Magnetization curves of an Ising model on the strained honeycomb lattice, with J₁, J₂, J₃ and J₄

The infinite strained honeycomb lattice has sites (0,0), (0,2), repeated with periods (1,3) and (−1,3), with metric R² = 4x² + y². Each site has a spin σ = ±1, and H = Σ J σᵢσⱼ, counting each pair once, with couplings labelled by symmetry class.

class | R² | example | pairs per site
1 | 4 | (0,0) to (0,2) | 1/2
2 | 5 | (1,−1) to (0,0) | 1
3 | 13 | (0,0) to (1,3) | 2
4 | 16 | (0,0) to (2,0) | 1

Bound the least energy per site E₀ at each magnetization M from 0 to 1, for (J₁, J₂, J₃, J₄) = (6, −3, 2, 2), (8, 5, 1, 3), (6, 3, 6, 1), (10, 4, 5, 3) and (10, 9, 4, 4).

With spatial averages M = ⟨σ⟩ and C = ⟨σᵢσⱼ⟩, the energy per site is E = (1/2)J₁C₁ + J₂C₂ + 2J₃C₃ + J₄C₄. An inequality that holds in every state of a small cluster can be averaged over all the cluster's symmetry images. That makes it a linear constraint on these moments in any configuration, periodic or not. Below, a, b, c, … are the values on a cluster's sites, in order, and brackets give the classes of their pairs. Coexisting domains of two structures attain the chord between their points (M, E). Kanamori's method proves a chord to be E₀ by writing E minus the chord as a sum of nonnegative terms.

For (6, −3, 2, 2), E = 3C₁ − 3C₂ + 4C₃ + 2C₄. A search of periodic cells suggests these structures, with moments (M, C₁, C₂, C₃, C₄):
I: σ = −1 only where y ≡ 0, 5 mod 6 (4-site cell); (0, −1, 1, −1, 1); E = −8
II: σ = −1 only where x − y ≡ 0 mod 3 (6-site cell); (1/3, −1/3, 1/3, −1/3, −1/3); E = −4
III: σ = +1 everywhere; (1, 1, 1, 1, 1); E = 6

On the pair a (0,0), b (1,3) [in class 3], L₁ = ⟨(1−a)(1−b)⟩ = 1 − 2M + C₃ ≥ 0.
On (0,0), (0,2) [in class 1], L₂ = ⟨(1−a)(1−b)⟩ = 1 − 2M + C₁ ≥ 0.
On the triangle a (1,−1), b (0,0), c (2,0) [ab, ac in class 2; bc in 4], ⟨(b+c−a)²⟩ = 3 − 4C₂ + 2C₄ ≥ 1, as the sum is odd, so L₃ = 1 − 2C₂ + C₄ ≥ 0.
On (0,0), (2,0), (1,3) [ac, bc in 3; ab in 4], (a+b+c)² ≥ 1 gives L₄ = 1 + 2C₃ + C₄ ≥ 0.
Chord I–II is exact, as E − (12M − 8) = 3L₁ + 3L₂ + (3/2)L₃ + (1/2)L₄ ≥ 0.
On (0,0), (2,0) [in class 4], L₅ = ⟨(1−a)(1−b)⟩ = 1 − 2M + C₄ ≥ 0.
Chord II–III is exact, as E − (15M − 9) = 4L₁ + 3L₂ + (3/2)L₃ + (1/2)L₅ ≥ 0.

So in a field, with energy E − hM, M = 0 for 0 < h < 12, M = 1/3 for 12 < h < 15 and M = 1 for h > 15. A linear program at fixed M also bounds E₀, starting from the range that the one-site moment leaves each term alone (Fréchet's inequalities). The table gives its bound at the M of I and II as larger clusters are admitted, and the worst gap there, relative to the 8 by which I beats a random arrangement with the same M, which has E = 0.

M | 0 | 1/3 | gap
each term alone (Fréchet) | −12 | −6 | 50%
plus L on ≤ 3 sites | −8 | −4 | 0

For (8, 5, 1, 3), E = 4C₁ + 5C₂ + 2C₃ + 3C₄. The candidates are:
IV: σ = −1 only where x + y ≡ 0 mod 4 (4-site cell); (0, −1, 0, 0, −1); E = −7
V: σ = −1 only where 3x − y ≡ 0, 1 mod 9 (6-site cell); (1/3, −1/3, −1/3, 1/3, −1/3); E = −10/3
VI: σ = −1 only at (0,0), (2,2), with periods (2,6), (−2,6) (8-site cell); (1/2, 0, 0, 0, 0); E = 0
III: M = 1, E = 14

On the sites of L₃, (a+b+c)² ≥ 1 gives L₆ = 1 + 2C₂ + C₄ ≥ 0.
On a (−1,−1), b (1,−1), c (0,0), d (0,2) [cd in 1; ac, bc in 2; ad, bd in 3; ab in 4], ⟨(a+b+c+d−1)²⟩ = 5 − 8M + 2C₁ + 4C₂ + 4C₃ + 2C₄ ≥ 1, so L₇ = 2 − 4M + C₁ + 2C₂ + 2C₃ + C₄ ≥ 0.
Chord IV–V is exact, as E − (11M − 7) = 3L₂ + (1/2)L₅ + (3/2)L₆ + L₇ ≥ 0.
On (1,−1), (0,0) [in class 2], L₈ = ⟨(1−a)(1−b)⟩ = 1 − 2M + C₂ ≥ 0.
Chord V–VI is exact, as E − (20M − 10) = 3L₂ + 2L₅ + L₇ + 3L₈ ≥ 0.
Chord VI–III is exact, as E − (28M − 14) = 2L₁ + 4L₂ + 3L₅ + 5L₈ ≥ 0.
So M = 0 for 0 < h < 11, M = 1/3 for 11 < h < 20, M = 1/2 for 20 < h < 28 and M = 1 for h > 28. At M = 0 the linear program's bound, with Fréchet's inequalities always kept, drops from −7 to −10 without L₆ and −8 without L₇. No other single L matters there.

For (6, 3, 6, 1), E = 3C₁ + 3C₂ + 12C₃ + C₄. The candidates are:
I: M = 0, E = −11
VII: σ = −1 only where y ≡ 0, 5 mod 9 (6-site cell); (1/3, −1/3, −1/3, −1/3, 1); E = −5
VI: M = 1/2, E = 0
III: M = 1, E = 19

On a (1,−3), b (1,−1), c (0,0), d (2,0), e (0,2), f (1,3), add these lines, whose means follow the arrows:
  −(a + b + c + d + e + f) → −6M
  ab + ce → 2C₁
  bc + ef → 2C₂
  ac + ad + be + cf + df → 5C₃
  cd → C₄
Over 2⁶ states the least sum is −4, so L₉ = 4 − 6M + 2C₁ + 2C₂ + 5C₃ + C₄ ≥ 0.
Chord I–VII is exact, as E − (18M − 11) = (9/2)L₁ + (3/2)L₉ + (1/2)(1 − C₄) ≥ 0.
Chord VII–VI is exact, as E − (30M − 15) = 10L₁ + 2L₂ + L₇ + L₈ ≥ 0.
Chord VI–III is exact, as E − (38M − 19) = 12L₁ + 3L₂ + L₅ + 3L₈ ≥ 0.
So M = 0 for 0 < h < 18, M = 1/3 for 18 < h < 30, M = 1/2 for 30 < h < 38 and M = 1 for h > 38. At M = 0 the linear program's bound drops from −11 to −14 without L₉. No other single L matters there.

For (10, 4, 5, 3), E = 5C₁ + 4C₂ + 10C₃ + 3C₄. The candidates are:
IV: M = 0, E = −8
II: M = 1/3, E = −14/3
VI: M = 1/2, E = 0
III: M = 1, E = 22

On a (1,−3), b (1,−1), c (0,0), d (2,0), e (0,2), f (2,2), g (1,3), k (1,5), add:
  −(a + b + c + d + e + f + g + k) → −8M
  ab + ce + df + gk → 4C₁
  bc + bd + eg + fg → 4C₂
  ac + ad + be + bf + cg + dg + ek + fk → 8C₃
  cd + ef → 2C₄
Over 2⁸ states the least sum is −6, so L₁₀ = 3 − 4M + 2C₁ + 2C₂ + 4C₃ + C₄ ≥ 0.
Chord IV–II is exact, as E − (10M − 8) = (1/2)L₃ + (5/2)L₁₀ ≥ 0.
Chord II–VI is exact, as E − (28M − 14) = 6L₁ + 3L₂ + L₅ + 2L₇ ≥ 0.
Chord VI–III is exact, as E − (44M − 22) = 10L₁ + 5L₂ + 3L₅ + 4L₈ ≥ 0.
So M = 0 for 0 < h < 10, M = 1/3 for 10 < h < 28, M = 1/2 for 28 < h < 44 and M = 1 for h > 44. At M = 0 the linear program's bound drops from −8 to −28/3 without L₁₀. No other single L matters there.

For (10, 9, 4, 4), E = 5C₁ + 9C₂ + 8C₃ + 4C₄. The candidates are:
IV: M = 0, E = −9
VIII: σ = −1 only at (1,−3), (−1,−1), (3,−1), (0,0), (2,2), (−1,3), (3,3), (1,5), with periods (3,9), (−3,9) (18-site cell); (1/9, −7/9, −1/3, 1/9, −1/3); E = −22/3
IX: σ = −1 only where 6x + y ≡ 0, 3, 11, 14, 15, 23 mod 24 (16-site cell); (1/4, −1/2, −1/2, 0, 1/2); E = −5
VI: M = 1/2, E = 0
III: M = 1, E = 26

On (1,−1), (0,0), (0,2) [bc in 1; ab in 2; ac in 3], (a+b+c)² ≥ 1 gives L₁₁ = 1 + C₁ + C₂ + C₃ ≥ 0.
Chord IV–VIII is exact, as E − (15M − 9) = (1/2)L₂ + (1/2)L₆ + (7/2)L₇ + L₁₁ ≥ 0.
On a (−1,−3), b (1,−3), c (−1,−1), d (1,−1), e (−2,0), f (0,0), g (2,0), k (−2,2), l (0,2), m (2,2), o (−1,3), p (1,3), add:
  −(a + b) − 2(c + d + e + g + k + m + o + p) − 4l − 6f → −28M
  4fl + 3(ac + bd) + 2(ek + gm) → 14C₁
  4(lo + lp) + 3(ce + dg) + 2(cf + df + ko + mp) → 22C₂
  2(ae + bg + fo + fp) + af + bf + ck + dm → 12C₃
  2(kl + lm + op) + ef + fg − 2ab → 6C₄
  fk + fm − (ad + bc) → 0, in a further class 5, with R² = 20
Over 2¹² states the least sum is −22, so L₁₂ = 11 − 14M + 7C₁ + 11C₂ + 6C₃ + 3C₄ ≥ 0.
Chord VIII–IX is exact, as E − ((84/5)M − 46/5) = (1/5)L₂ + (17/5)L₇ + (1/5)L₁₂ ≥ 0.
Chord IX–VI is exact, as E − (20M − 10) = L₂ + 4L₇ + L₈ ≥ 0.
Chord VI–III is exact, as E − (52M − 26) = 8L₁ + 5L₂ + 4L₅ + 9L₈ ≥ 0.
So M = 0 for 0 < h < 15, M = 1/9 for 15 < h < 84/5, M = 1/4 for 84/5 < h < 20, M = 1/2 for 20 < h < 52 and M = 1 for h > 52. At M = 0 the linear program's bound drops from −9 to −46/5 without L₆ and −46/5 without L₁₁. No other single L matters there.

The searches whose results were kept took 2 s.